Raising a lower bound with cutting planes, one fixed square at a time: two C–H σ bonds and one Ti–C σ bond of Ti(CH₃)O₂⁻ with its Ti–C bond stretched to 3.60 Å

Ti(CH₃)O₂⁻, trigonal planar at the metal, with its Ti–C bond stretched from 2.18 to 3.60 Å. Bond lengths in Å: C–H3, C–H4 1.10. We keep 6 electrons in 6 delocalized RHF/def2-SVP orbitals, named by their main parts, and freeze the other 42. Filled in the mean field: 1 = σ(C–H3) + σ(C–H4), 2 = σ(C–H3) − σ(C–H4), 3 = σ(Ti–C). Empty: 4 = σ*(Ti–C), 5 = σ*(C–H3) + σ*(C–H4), 6 = σ*(C–H3) − σ*(C–H4).

Let a_p and b_p remove an up and a down electron from orbital p, and E_pq = a_p†a_q + b_p†b_q. Then H = Σ h_pq E_pq + ½ Σ (pq|rs) (E_pq E_rs − δ_qr E_ps) is defined by these rounded integrals, with h_pq = h_qp and (pq|rs) = (qp|rs) = (rs|pq). Any others are set to zero. That can drop small repulsion integrals, apart from their mean field, which we add to h. With that and the rounding, this H is only a model of the active space. Energies are in millihartree.
h11 = −2785, h22 = −2467, h33 = −2009, h44 = −888, h55 = −1825, h66 = −1821, h13 = 26, h14 = 83, h15 = −338, h16 = 5, h25 = −4, h26 = −248, h34 = 430, h35 = 59, h45 = 60
(11|11) = 574, (11|22) = 516, (11|33) = 394, (11|44) = 198, (11|55) = 543, (11|66) = 508, (22|22) = 510, (22|33) = 373, (22|44) = 191, (22|55) = 497, (22|66) = 508, (33|33) = 424, (33|44) = 239, (33|55) = 375, (33|66) = 403, (44|44) = 278, (44|55) = 191, (44|66) = 202, (55|55) = 552, (55|66) = 505, (66|66) = 550
(12|12) = 144, (13|13) = 46, (14|14) = 10, (15|15) = 105, (16|16) = 50, (23|23) = 17, (24|24) = 4, (25|25) = 67, (26|26) = 110, (34|34) = 53, (35|35) = 22, (36|36) = 26, (45|45) = 6, (46|46) = 7, (56|56) = 95
(11|13) = −27, (11|14) = −15, (11|15) = 85, (11|16) = −2, (11|26) = 26, (11|34) = −98, (11|35) = −8, (11|45) = −16, (22|13) = −22, (22|14) = −11, (22|15) = 37, (22|26) = 29, (22|34) = −90, (22|35) = −5, (22|45) = −13, (33|13) = 32, (33|14) = −25, (33|15) = 67, (33|16) = −2, (33|25) = 2, (33|26) = 74, (33|34) = −80, (33|35) = −15, (33|45) = −7, (44|13) = 21, (44|14) = −8, (44|15) = 24, (44|26) = 29, (44|34) = 11, (44|35) = −3, (44|45) = 4, (55|12) = 5, (55|13) = −35, (55|14) = −9, (55|15) = 76, (55|16) = −4, (55|25) = −2, (55|26) = 16, (55|34) = −94, (55|35) = −13, (55|36) = 2, (55|45) = −12, (55|56) = 4, (66|12) = −5, (66|13) = −9, (66|14) = −18, (66|15) = 52, (66|25) = 4, (66|26) = 63, (66|34) = −104, (66|35) = −9, (66|45) = −12, (66|56) = −4
(12|16) = −25, (12|23) = −13, (12|25) = −58, (12|36) = 40, (12|46) = −19, (12|56) = 105, (13|14) = −18, (13|15) = 5, (13|26) = 28, (13|34) = −4, (13|35) = 12, (13|45) = −8, (14|15) = −11, (14|26) = −16, (14|34) = 11, (14|35) = −6, (14|45) = 5, (15|25) = 3, (15|26) = 74, (15|34) = −30, (15|35) = −23, (15|45) = 2, (16|23) = 18, (16|24) = −8, (16|25) = 49, (16|26) = −3, (16|36) = −3, (16|46) = −2, (16|56) = −34, (23|24) = −7, (23|25) = 12, (23|36) = 7, (23|46) = −4, (23|56) = −16, (24|25) = −5, (24|36) = −5, (24|46) = 3, (24|56) = 3, (25|36) = −20, (25|46) = 6, (25|56) = −57, (26|34) = −30, (26|35) = −22, (26|45) = 4, (26|56) = 3, (34|35) = 5, (34|45) = 5, (35|45) = −10, (36|46) = −13, (36|56) = 28, (46|56) = −13

E₀ is the lowest energy of this finite-basis H for 6 electrons with total spin 0. ⟨H⟩ is linear in the moments γ_pq = ⟨E_pq⟩ and Γ(pq|rs) = ⟨E_pq E_rs⟩ − δ_qr γ_ps, the spin-free one- and two-electron reduced density matrices (RDMs). As H is real, we can take the state to be real, with γ_pq = γ_qp and Γ(pq|rs) = Γ(rs|pq) = Γ(qp|sr). Minimizing ⟨H⟩ over all values of the moments that meet a chosen set of necessary conditions is a semidefinite program, and gives a lower bound (the variational 2-RDM method, or bootstrap).

Our operators are the excitations E_pq, the triplet excitations M_pq = √6 b_p†a_q, the singlet pairs S_pq = b_q a_p + b_p a_q, the triplet pairs T_pq = √6 a_q a_p, the hole pairs S† and T†, and c_p = √2 a_p and c†. The square roots only clear fractions. Averaging a state over all directions of its spin leaves γ and Γ unchanged, so we always do so, for trial states too. Then γ and Γ determine the averages of our operators' products. Normal ordering gives
⟨E_pq†E_rs⟩ = δ_pr γ_qs + Γ(qp|rs)
⟨M_pq†M_rs⟩ = 3δ_pr γ_qs − Γ(qp|rs) − 2Γ(qs|rp)
⟨S_pq†S_rs⟩ = Γ(pr|qs) + Γ(ps|qr)
For holes, add 2δ_pq w_rs + 2δ_rs w_pq − δ_ps w_rq − δ_rq w_ps to each Γ(pq|rs), where w = δ − γ.

The N-representability conditions that we impose are:
- Sum rules, two for the number of electrons and one for the total spin: Σ γ_pp = 6, Σ_r Γ(pq|rr) = 5γ_pq and Σ_r Γ(pr|rq) = −γ_pq.
- Box bounds: 0 ≤ γ_pp ≤ 2, 0 ≤ Γ(pp|qq) ≤ 4, and any other γ is within ±1 and Γ within ±2.
- ⟨A†A⟩ ≥ 0 for each single operator A above.
- The square O†O has ⟨O†O⟩ ≥ 0 for every real combination O of the operators in a chosen basis, so that their moment matrix ⟨A†B⟩ is positive semidefinite. It has a block for each type of operator, and the constant 1 counts as type E. Complete blocks give the P (S, T), Q (S†, T†) and G (E, M) conditions.

This H is small enough to diagonalize, so we do that first. To make a trial state, we take the main kets of the exact lowest state, and optimize and round their amplitudes. This trial state, which we don't normalize, gives an upper bound. In its kets, pq creates the singlet pair a_p†b_q† + a_q†b_p†, and pp creates a_p†b_p†.
ψ = 200|11 22 33⟩ − 16|11 22 44⟩ − 14|11 33 66⟩ − 11|22 33 55⟩ − 9|11 33 55⟩ + 7|11 22 34⟩ + 7|12 33 56⟩ + 5|11 26 34⟩ − 5|22 33 66⟩ − 3|11 22 55⟩ − 3|11 22 66⟩ − 3|11 23 56⟩ − 3|13 22 55⟩ + 2|11 24 36⟩ + 2|13 22 44⟩ − 2|13 22 45⟩ + 2|15 22 34⟩ + 2|33 55 66⟩ − |11 26 44⟩ + |11 44 66⟩ − |12 33 46⟩ − |12 44 56⟩ + |14 26 33⟩ − |15 26 33⟩ + |22 33 45⟩
Its energy is U ≈ −8334.793, and its correlation energy, counted from its first ket, is 39. The orbitals hold 1.98, 1.98, 1.98, 0.02, 0.02 and 0.02 electrons. By the gap we mean U minus the lower bound, and by a gain or loss a rise or fall of the lower bound. We also solve with complete blocks beforehand, and use that bound and E₀ to judge our progress and decide when to stop.

We start with the operators that come nearest to annihilating ψ, those whose ⟨A†A⟩ in ψ is under 0.5 times its average over all states with this number and spin:
Block E: all but the constant, E11, E22, E33, E41, E42, E43, E51, E52, E53, E61, E62 and E63
Block M: all but M41, M42, M43, M51, M52, M53, M61, M62 and M63
Block S: all but S11, S12, S13, S22, S23 and S33
Block S†: all but S44†, S45†, S46†, S55†, S56† and S66†
Block T: all but T12, T13 and T23
Block T†: all but T45†, T46† and T56†
Block c: c4, c5, c6
Block c†: c1†, c2†, c3†
The bound is then −10496.

Instead of enlarging the basis, we now add cutting planes: single conditions ⟨O†O⟩ ≥ 0, in which O has up to 4 terms with fixed coefficients. The most violated cut on a few operators is the lowest eigenvector of their moment matrix at the minimizer. We also try 1 − θ times that matrix plus θ times the trial state's, which favours an O that nearly annihilates ψ. The eigenvectors are scaled and rounded to integers.

If the square averages to −v at the minimizer and to s in ψ, then moving the minimizer a fraction v/(v + s) of the way to ψ satisfies the cut. So its gain has the ceiling gap × v/(v + s). At each step we search all the operators, in the basis or not, for small sets that give a violated cut, and shortlist up to ten by cheap estimates that use ψ. We make their cuts for θ = 0, 0.5, 0.8 and 0.95, and discard any that the minimizer satisfies. We try the rest by solving again, and keep the best. Those that we show or work through are picked afterwards: the winner, and a random sample that favours cuts from the same set. Choices are made before rounding, and ties or very near ties are broken arbitrarily. Gains, losses and computed bounds follow from the rounded gaps, so a very small gain or loss shows as zero. Moments, matrix entries, weights and other diagnostics are each rounded from unrounded values, so they can disagree in the last digits, or show as zero when small. Numbers are computed in floating point unless they are called proved. Proved bounds are rounded outwards, and the windows between them come from the printed numbers. By the minimizer we mean the optimal moments, taken near their analytic centre if they aren't unique.

The dual solution is a certificate: it writes ⟨H⟩ as the bound plus nonnegative terms, such as weighted squares. A term's slack is its value in ψ, so the slacks add up to the gap and show where the bound, or ψ, falls short. In a tight certificate, an operator's square can therefore have a large weight only if the operator nearly annihilates ψ. A certificate's split into squares isn't unique, so squares that we quote in different places can come from different splits.

Step 1. The gap is 2161. We try 21 cuts, and show 7.
Terms with most slack, taking at most one from each block: 148(2 + Γ(15|26)) has 283; 110(2 + Γ(26|26)) has 205; 105(2 + Γ(15|15)) has 199.
The minimizer has Γ(16|16) = −2 (−0.05 in ψ; coefficient 50 in ⟨H⟩, counting every term with this moment) and Γ(25|25) = −2 (−0.09 in ψ; coefficient 67 in ⟨H⟩). For A = S11, B = S22, C = S55 and D = S66,
⟨A†A⟩ = 2Γ(11|11) = 4
⟨A†B⟩ = 2Γ(12|12) = 0, ⟨B†B⟩ = 2Γ(22|22) = 4
⟨A†C⟩ = 2Γ(15|15) = −4, ⟨B†C⟩ = 2Γ(25|25) = −4, ⟨C†C⟩ = 2Γ(55|55) = 0
⟨A†D⟩ = 2Γ(16|16) = −4, ⟨B†D⟩ = 2Γ(26|26) = −4, ⟨C†D⟩ = 2Γ(56|56) = 0, ⟨D†D⟩ = 2Γ(66|66) = 0
In ψ, these entries are 3.95; 0.02, 3.94; −0.22, −0.176, 0.023; −0.10, −0.275, 0.018, 0.023.
θ | O | ⟨O†O⟩ | in ψ | ceiling | gain
0 | A + B + C + D | −24 | 6.5 | 1700 | 334
0.5 | 2C + 2D + A + B | −56 | 5.2 | 1977 | 401
0.95 | 5C + 5D + A + B | −152 | 2.3 | 2129 | 441
0.95 | 9 M16 − M52 | −102 | 2.8 | 2103 | 393
0.5 | 2 S56 + S12 | −14 | 1.4 | 1965 | 343
0.95 | 6 S12† − S46† + S56† | −92 | 2.2 | 2111 | 181
0 | S12† + S56† | −6.0 | 1.7 | 1684 | 294
We keep the square of 5 S55 + 5 S66 + S11 + S22. Since S66 takes an electron from the nearly empty orbital 6, it nearly annihilates ψ, and its square averages to only 0.023 there.

Step 2. The gap is 1720. We try 21 cuts, and show 7.
Slack in each block or other part of the certificate, leaving out any that rounds to zero: box bounds 1682, single operators 8, E 8, M 5, S 3, cuts 8, S† 4, T 1, T† 1.
The minimizer has Γ(16|25) = −2 (−0.06 in ψ; coefficient 98 in ⟨H⟩) and Γ(15|26) = −2 (−0.09 in ψ; coefficient 148 in ⟨H⟩). For A = S12 and B = S56,
⟨A†A⟩ = Γ(11|22) + Γ(12|21) = 2
⟨A†B⟩ = Γ(15|26) + Γ(16|25) = −4, ⟨B†B⟩ = Γ(55|66) + Γ(56|65) = 0
In ψ, these entries are 1.97; −0.15, 0.013.
θ | O | ⟨O†O⟩ | in ψ | ceiling | gain
0 | A + B | −6.0 | 1.7 | 1340 | 294
0.5 | 2B + A | −14 | 1.4 | 1564 | 343
0.95 | 5B + A | −38 | 0.8 | 1685 | 372
0.5 | 2 E15 + E62 | −6.0 | 1.7 | 1340 | 222
0.5 | 2 E26 − 2 E35 − E43 − E53 | −28 | 3.5 | 1529 | 106
0.5 | 2 M16 − 2 M24 + M42 − M52 | −84 | 11 | 1521 | 46
0.5 | 2 S12† + S56† | −14 | 1.4 | 1564 | 343
We keep the square of 5 S56 + S12. Since S56 takes an electron from the nearly empty orbital 5, it nearly annihilates ψ, and its square averages to only 0.013 there.

Step 3. The gap is 1348. We try 26 cuts, and show 9.
Terms with most slack: 60(2 − Γ(15|34)) has 116; 60(2 − Γ(26|34)) has 115; 53(2 + Γ(34|34)) has 98.
The minimizer has Γ(34|35) = −2 (0.00 in ψ; coefficient 10 in ⟨H⟩) and Γ(15|35) = 2 (0.03 in ψ; coefficient −46 in ⟨H⟩). For A = S13, B = S33, C = S45 and D = S55,
⟨A†A⟩ = Γ(11|33) + Γ(13|31) = 2
⟨A†B⟩ = 2Γ(13|33) = 0, ⟨B†B⟩ = 2Γ(33|33) = 4
⟨A†C⟩ = Γ(14|35) + Γ(15|34) = 4, ⟨B†C⟩ = 2Γ(34|35) = −4, ⟨C†C⟩ = Γ(44|55) + Γ(45|54) = 0
⟨A†D⟩ = 2Γ(15|35) = 4, ⟨B†D⟩ = 2Γ(35|35) = −4, ⟨C†D⟩ = 2Γ(45|55) = 0, ⟨D†D⟩ = 2Γ(55|55) = 0
In ψ, these entries are 1.97; 0.01, 3.95; 0.06, 0.00, 0.002; 0.06, −0.06, 0.001, 0.023.
θ | O | ⟨O†O⟩ | in ψ | ceiling | gain
0 | A − B − C − D | −26 | 5.6 | 1109 | 95
0.5 | 2A − 2C − 2D − B | −84 | 11 | 1192 | 143
0.8 | 2C + 2D − A + B | −58 | 5.3 | 1235 | 112
0.95 | 7C + 6D − 2A + B | −300 | 9.0 | 1309 | 158
0.8 | 2 E26 − 2 E35 − E43 − E53 | −28 | 3.5 | 1198 | 106
0 | 2 M14 + M51 + M53 + M62 | −54 | 17 | 1025 | 100
0.95 | 8 M35 − 6 M26 − M43 − M53 | −324 | 11 | 1304 | 97
0.95 | 4 S45 + 3 S55 − S13 | −54 | 1.4 | 1314 | 133
0.5 | 2 S23† − S56† | −14 | 1.8 | 1194 | 140
We keep the square of 7 S45 + 6 S55 − 2 S13 + S33.

Step 4. The gap is 1190. We try 27 cuts, and show 6.
Slack by part: box bounds 1139, single operators 6, E 7, M 5, S 3, cuts 24, S† 4, T 1, T† 1.
The minimizer has Γ(25|36) = 2 (0.03 in ψ; coefficient −40 in ⟨H⟩) and Γ(26|35) = 2 (0.03 in ψ; coefficient −44 in ⟨H⟩). For A = S23 and B = S56,
⟨A†A⟩ = Γ(22|33) + Γ(23|32) = 2
⟨A†B⟩ = Γ(25|36) + Γ(26|35) = 4, ⟨B†B⟩ = Γ(55|66) + Γ(56|65) = 0
In ψ, these entries are 1.96; 0.06, 0.013.
θ | O | ⟨O†O⟩ | in ψ | ceiling | gain
0 | A − B | −6.0 | 1.9 | 904 | 120
0.5 | 2B − A | −14 | 1.8 | 1054 | 140
0.95 | 6B − A | −46 | 1.7 | 1148 | 153
0.95 | 6 E26 − 5 E14 − E43 + E62 | −84 | 1.8 | 1165 | 230
0.5 | 2 M24 + M61 + M63 | −36 | 11 | 911 | 120
0.5 | 2 M35 + M62 | −18 | 5.6 | 908 | 90
We keep the square of 6 E26 − 5 E14 − E43 + E62. To see why E26 and E62 go together, note that E26|11 33 66⟩ = E62|11 22 33⟩. These kets have amplitudes −14 and 200 in ψ, so they cancel in E26 + 0.07 E62. Its square averages to 0.0082 in ψ, against 0.018 for E26 alone.

Step 5. The gap is 960. We try 22 cuts, and show 6.
The minimizer has Γ(25|36) = 2 (0.03 in ψ; coefficient −40 in ⟨H⟩) and Γ(26|35) = 2 (0.03 in ψ; coefficient −44 in ⟨H⟩). For A = S23 and B = S56,
⟨A†A⟩ = Γ(22|33) + Γ(23|32) = 2
⟨A†B⟩ = Γ(25|36) + Γ(26|35) = 4, ⟨B†B⟩ = Γ(55|66) + Γ(56|65) = 0
In ψ, these entries are 1.96; 0.06, 0.013.
θ | O | ⟨O†O⟩ | in ψ | ceiling | gain
0 | A − B | −6.0 | 1.9 | 729 | 120
0.5 | 2B − A | −14 | 1.8 | 851 | 140
0.95 | 6B − A | −46 | 1.7 | 926 | 154
0.8 | 2 E14 − 2 E15 + E41 − E51 | −28 | 3.5 | 853 | 73
0.5 | 2 M24 − 2 M36 − M42 + M63 | −84 | 10 | 858 | 60
0 | 2 M36 + M52 | −18 | 5.6 | 732 | 99
We keep the square of 6 S56 − S23.

Step 6. The gap is 806. We try 33 cuts, and show 6.
Terms with most slack: 53(2 + Γ(34|34)) has 98; 50(2 + Γ(15|26)) has 96.
The minimizer has Γ(34|34) = −2 (−0.16 in ψ; coefficient 53 in ⟨H⟩). For A = S33† and B = S44†,
⟨A†A⟩ = 4 − 4γ33 + 2Γ(33|33) = 0
⟨A†B⟩ = 2Γ(34|34) = −4, ⟨B†B⟩ = 4 − 4γ44 + 2Γ(44|44) = 4
In ψ, these entries are 0.027; −0.31, 3.95.
θ | O | ⟨O†O⟩ | in ψ | ceiling | gain
0 | 2A + B | −12 | 2.8 | 654 | 79
0.8 | 4A + B | −28 | 1.9 | 755 | 92
0.95 | 7A + B | −52 | 0.9 | 792 | 86
0.95 | 9 E36 + 7 E16 − E42 − E61 | −124 | 4.9 | 775 | 53
0 | S11 − S45 + S55 | −12 | 3.5 | 624 | 66
0.95 | 7 S44 + S33 | −52 | 0.8 | 794 | 98
We keep the square of 7 S44 + S33. Note that S44|11 22 44⟩ = S33|11 22 33⟩. These kets have amplitudes −16 and 200 in ψ, so they cancel in S44 + 0.08 S33. Its square averages to 0.0012 in ψ, against 0.026 for S44 alone.

Step 7. The gap is 708. We try 29 cuts, and show 7.
Slack by part: box bounds 649, single operators 1, E 6, cuts 38, M 7, S 2, S† 3, T 1, T† 1.
The minimizer has Γ(15|26) = −2 (−0.09 in ψ; coefficient 148 in ⟨H⟩). For A = E15 and B = E62,
⟨A†A⟩ = γ55 + Γ(15|51) = 0
⟨A†B⟩ = Γ(15|26) = −2, ⟨B†B⟩ = γ22 + Γ(26|62) = 2
In ψ, these entries are 0.0123; −0.09, 1.98.
θ | O | ⟨O†O⟩ | in ψ | ceiling | gain
0 | 2A + B | −6.0 | 1.7 | 552 | 75
0.8 | 4A + B | −14 | 1.5 | 639 | 88
0.95 | 9A + B | −34 | 1.4 | 680 | 73
0.5 | 2 M24 − 2 M36 − M42 + M63 | −84 | 10 | 633 | 60
0.8 | 3 S11† − S45† + S55† | −42 | 4.6 | 638 | 77
0 | 2 S11† + S55† | −12 | 3.1 | 563 | 57
0.5 | 2 T46 + 2 T56 + T12 | −25 | 5.9 | 573 | 52
We keep the square of 4 E15 + E62.

Step 8. The gap is 620. We try 32 cuts, and show 6.
The minimizer has Γ(15|15) = −2 (−0.11 in ψ; coefficient 105 in ⟨H⟩). For A = S11† and B = S55†,
⟨A†A⟩ = 4 − 4γ11 + 2Γ(11|11) = 0
⟨A†B⟩ = 2Γ(15|15) = −4, ⟨B†B⟩ = 4 − 4γ55 + 2Γ(55|55) = 4
In ψ, these entries are 0.0147; −0.216, 3.95.
θ | O | ⟨O†O⟩ | in ψ | ceiling | gain
0 | 2A + B | −12 | 3.1 | 493 | 57
0.8 | 4A + B | −28 | 2.5 | 569 | 66
0.95 | 8A + B | −60 | 1.4 | 606 | 66
0.95 | 7 M15 − 5 M14 + M41 − M51 | −276 | 8.1 | 602 | 83
0 | M24 − M36 − M42 + M63 | −36 | 11 | 475 | 45
0.8 | 4 S55 + S11 | −28 | 2.6 | 567 | 65
We keep the square of 7 M15 − 5 M14 + M41 − M51.

Step 9. The gap is 537. We try 29 cuts, and show 8.
Terms with most slack: 34(2 − Γ(15|34)) has 67; 26(2 + Γ(36|36)) has 51.
The minimizer has Γ(26|34) = 2 (0.08 in ψ; coefficient −60 in ⟨H⟩) and Γ(24|24) = −2 (0.00 in ψ; coefficient 4 in ⟨H⟩). For A = M24, B = M36, C = M42 and D = M63,
⟨A†A⟩ = 3γ44 − 2Γ(22|44) − Γ(24|42) = 0.01
⟨A†B⟩ = −2Γ(23|64) − Γ(24|63) = 0.00, ⟨B†B⟩ = 3γ66 − 2Γ(33|66) − Γ(36|63) = 0.06
⟨A†C⟩ = −3Γ(24|24) = 6, ⟨B†C⟩ = −Γ(24|36) − 2Γ(26|34) = −6, ⟨C†C⟩ = 3γ22 − 2Γ(22|44) − Γ(24|42) = 5.80
⟨A†D⟩ = −Γ(24|36) − 2Γ(26|34) = −6, ⟨B†D⟩ = −3Γ(36|36) = 6, ⟨C†D⟩ = −2Γ(23|64) − Γ(24|63) = 0.00, ⟨D†D⟩ = 3γ33 − 2Γ(33|66) − Γ(36|63) = 5.84
In ψ, these entries are 0.005; −0.002, 0.01; 0.00, −0.15, 5.88; −0.15, 0.09, 0.00, 5.89.
θ | O | ⟨O†O⟩ | in ψ | ceiling | gain
0 | A − B − C + D | −36 | 11 | 411 | 46
0.5 | 2A − 2B − C + D | −84 | 10 | 480 | 61
0.95 | 6A − 6B − C + D | −274 | 7.8 | 522 | 64
0 | 2 M24 + M63 | −18 | 5.3 | 415 | 45
0.95 | 7 S66 − 5 S45 + S22 + S33 | −183 | 4.4 | 524 | 58
0 | S22† + S33† − S45† + S66† | −26 | 5.3 | 446 | 45
0.5 | 2 S23† − S46† | −14 | 1.7 | 479 | 35
0 | 2 S33† − S45† + S66† | −26 | 5.8 | 439 | 54
We keep the square of 6 M24 − 6 M36 − M42 + M63.

Step 10. The gap is 473. We try 29 cuts, and show 7.
The minimizer has Γ(16|24) = 2 (0.00 in ψ; coefficient −16 in ⟨H⟩) and Γ(14|26) = 2 (0.03 in ψ; coefficient −32 in ⟨H⟩). For A = S12† and B = S46†,
⟨A†A⟩ = 2 − γ11 − γ22 + Γ(11|22) + Γ(12|21) = 0.08
⟨A†B⟩ = Γ(14|26) + Γ(16|24) = 4, ⟨B†B⟩ = 2 − γ44 − γ66 + Γ(44|66) + Γ(46|64) = 1.25
In ψ, these entries are 0.012; 0.03, 1.96.
θ | O | ⟨O†O⟩ | in ψ | ceiling | gain
0 | A − B | −6.7 | 1.9 | 369 | 7
0.5 | 2A − B | −14 | 1.9 | 416 | 8
0.95 | 7A − B | −51 | 2.1 | 454 | 11
0 | E15 + E26 − E43 − E53 | −12 | 3.6 | 364 | 20
0.95 | 9 E24 + 6 E16 − E42 − E61 | −115 | 4.7 | 454 | 60
0.8 | 2 M14 − 2 M26 − M41 + M62 | −84 | 10 | 423 | 19
0 | S11 + S12 + S55 − S66 | −27 | 5.7 | 391 | 40
We keep the square of 9 E24 + 6 E16 − E42 − E61.

Step 11. The gap is 413. We try 27 cuts, and show 7.
Slack by part: box bounds 339, E 6, cuts 54, M 8, S 2, S† 2, T 1, T† 1.
The minimizer has Γ(15|34) = 2 (0.06 in ψ; coefficient −60 in ⟨H⟩) and Γ(15|15) = −2 (−0.11 in ψ; coefficient 105 in ⟨H⟩). For A = E15, B = E43 and C = E51,
⟨A†A⟩ = γ55 + Γ(15|51) = 0.33
⟨A†B⟩ = Γ(15|34) = 2, ⟨B†B⟩ = γ33 + Γ(34|43) = 1.48
⟨A†C⟩ = Γ(15|15) = −2, ⟨B†C⟩ = Γ(15|43) = 0.02, ⟨C†C⟩ = γ11 + Γ(15|51) = 1.69
In ψ, these entries are 0.0123; 0.059, 1.98; −0.108, −0.01, 1.98.
θ | O | ⟨O†O⟩ | in ψ | ceiling | gain
0 | 2A − B + C | −12 | 3.4 | 322 | 72
0.8 | 4A − B + C | −24 | 2.8 | 370 | 74
0.95 | 10A − B + C | −44 | 1.9 | 396 | 44
0.95 | 12 M35 − 9 M15 + 2 M51 + M43 | −503 | 20 | 397 | 40
0.8 | 2 S55 − 2 S66 + S11 + S12 | −57 | 5.5 | 377 | 43
0.5 | 2 S11† + S55† | −12 | 3.1 | 328 | 37
0 | S22† + S33† − S45† + S66† | −27 | 5.3 | 345 | 55
We keep the square of 4 E15 − E43 + E51.

Steps 12 to 24, showing only what we keep:
step | gap | θ | O | ⟨O†O⟩ | in ψ | ceiling | gain
12 | 339 | 0.8 | 2 S22† + 2 S33† − S45† + S66† | −56 | 4.8 | 312 | 73
13 | 266.1 | 0.95 | 6 S22† − 4 S13† + S55† + S66† | −135 | 3.2 | 260 | 49.3
14 | 216.8 | 0.8 | 4 S12† + S55† − S66† | −57 | 8.0 | 190 | 21.3
15 | 195.5 | 0.5 | 2 E26 − E43 | −5.1 | 1.7 | 147 | 15.3
16 | 180.2 | 0.8 | 4 E35 + E41 | −12 | 2.0 | 154 | 15.8
17 | 164.4 | 0.8 | 4 E26 − E41 | −10 | 2.0 | 137 | 12.5
18 | 151.9 | 0.8 | 3 S66 + S22 | −18 | 2.5 | 133 | 6.4
19 | 145.5 | 0.5 | 2 M34 − 2 M35 − M43 + M53 | −78 | 10 | 129 | 8.0
20 | 137.5 | 0.95 | 8 M25 − 6 M36 − M52 + M63 | −211 | 6.3 | 134 | 8.1
21 | 129.4 | 0.95 | 8 M16 − 5 M36 − M61 + M63 | −250 | 10 | 124 | 1.7
22 | 127.7 | 0.8 | 3 S46 − S23 | −13 | 1.6 | 114 | 2.0
23 | 125.7 | 0 | E11 − E26 − E34 + E53 | −13 | 5.6 | 88 | 4.9
24 | 120.8 | 0.95 | 7 M14 + 5 M34 − M41 − M43 | −203 | 7.2 | 117 | 0.8

With 24 cuts, the bound is −8454.8 and the gap is 120.0. We stop here to keep the program small. These are the cuts' weights in the final certificate, and what each is now worth:
step | gain when added | weight now | loss if removed now
1 | 441 | 2.8 | 316
2 | 372 | 10 | 236
3 | 158 | 0.85 | 222
4 | 230 | 2.1 | 43.7
5 | 154 | 3.2 | 145.9
6 | 98 | 1.8 | 94.4
7 | 88 | 6.2 | 87.5
8 | 83 | 0.31 | 80.8
9 | 64 | 0.38 | 53.1
10 | 60 | 0.53 | 55.3
11 | 74 | 4.5 | 126.7
12 | 73 | 1.2 | 44.4
13 | 49.3 | 0.33 | 32.8
14 | 21.3 | 0.37 | 21.0
15 | 15.3 | 4.1 | 21.5
16 | 15.8 | 1.5 | 20.6
17 | 12.5 | 1.4 | 16.7
18 | 6.4 | 1.0 | 16.2
19 | 8.0 | 0.13 | 7.3
20 | 8.1 | 0.066 | 12.7
21 | 1.7 | 0.010 | 1.8
22 | 2.0 | 0.16 | 2.0
23 | 4.9 | 0.50 | 5.4
24 | 0.8 | 0.020 | 0.8
Putting the cuts' terms into the basis instead (25 more operators), so that the solver can choose the coefficients, leaves a gap of 12.89.

For comparison, we can always take the most violated cut that we find, with θ = 0. To offset the factors √6, we divide the violations in blocks M, T and T† by 3 before comparing them. That gives these cuts and gaps: S13† − S33† − S45† − S66† → 2112; S12 − S13 + S55 − S66 → 2073; S11† + S22† + S44† − S45† → 2032; S13 + S33 + S44 − S45 → 1982; S11 + S22 + S55 + S66 → 1648; S11 − S13 + S55 − S66 → 1541; S22 − S33 − S44 − S55 → 1496; S13 + S33 + S44 − S66 → 1480; S13 − S33 − S44 − S55 → 1422; S13 + S22 + S44 − S55 → 1416. After as many cuts, the search above had 413.

Completing every block, which gives all of P, Q and G, would leave a gap of 4.65. Adding the T1 and T2 conditions as well, ⟨O†O + OO†⟩ ≥ 0 for every cubic O, would leave 1.064.

The sum-of-squares certificate for the conditions that we chose, rounded to rational numbers and verified in exact arithmetic, proves E₀ ≥ −8454.8.

With the trial state, we have proved −8454.8 ≤ E₀ ≤ −8334.7, a window of 120.1, or 3.1 times ψ's correlation energy. Our earlier diagonalization gave E₀ ≈ −8335.8, so the lower bound is off by 119.0 and the upper by 1.1.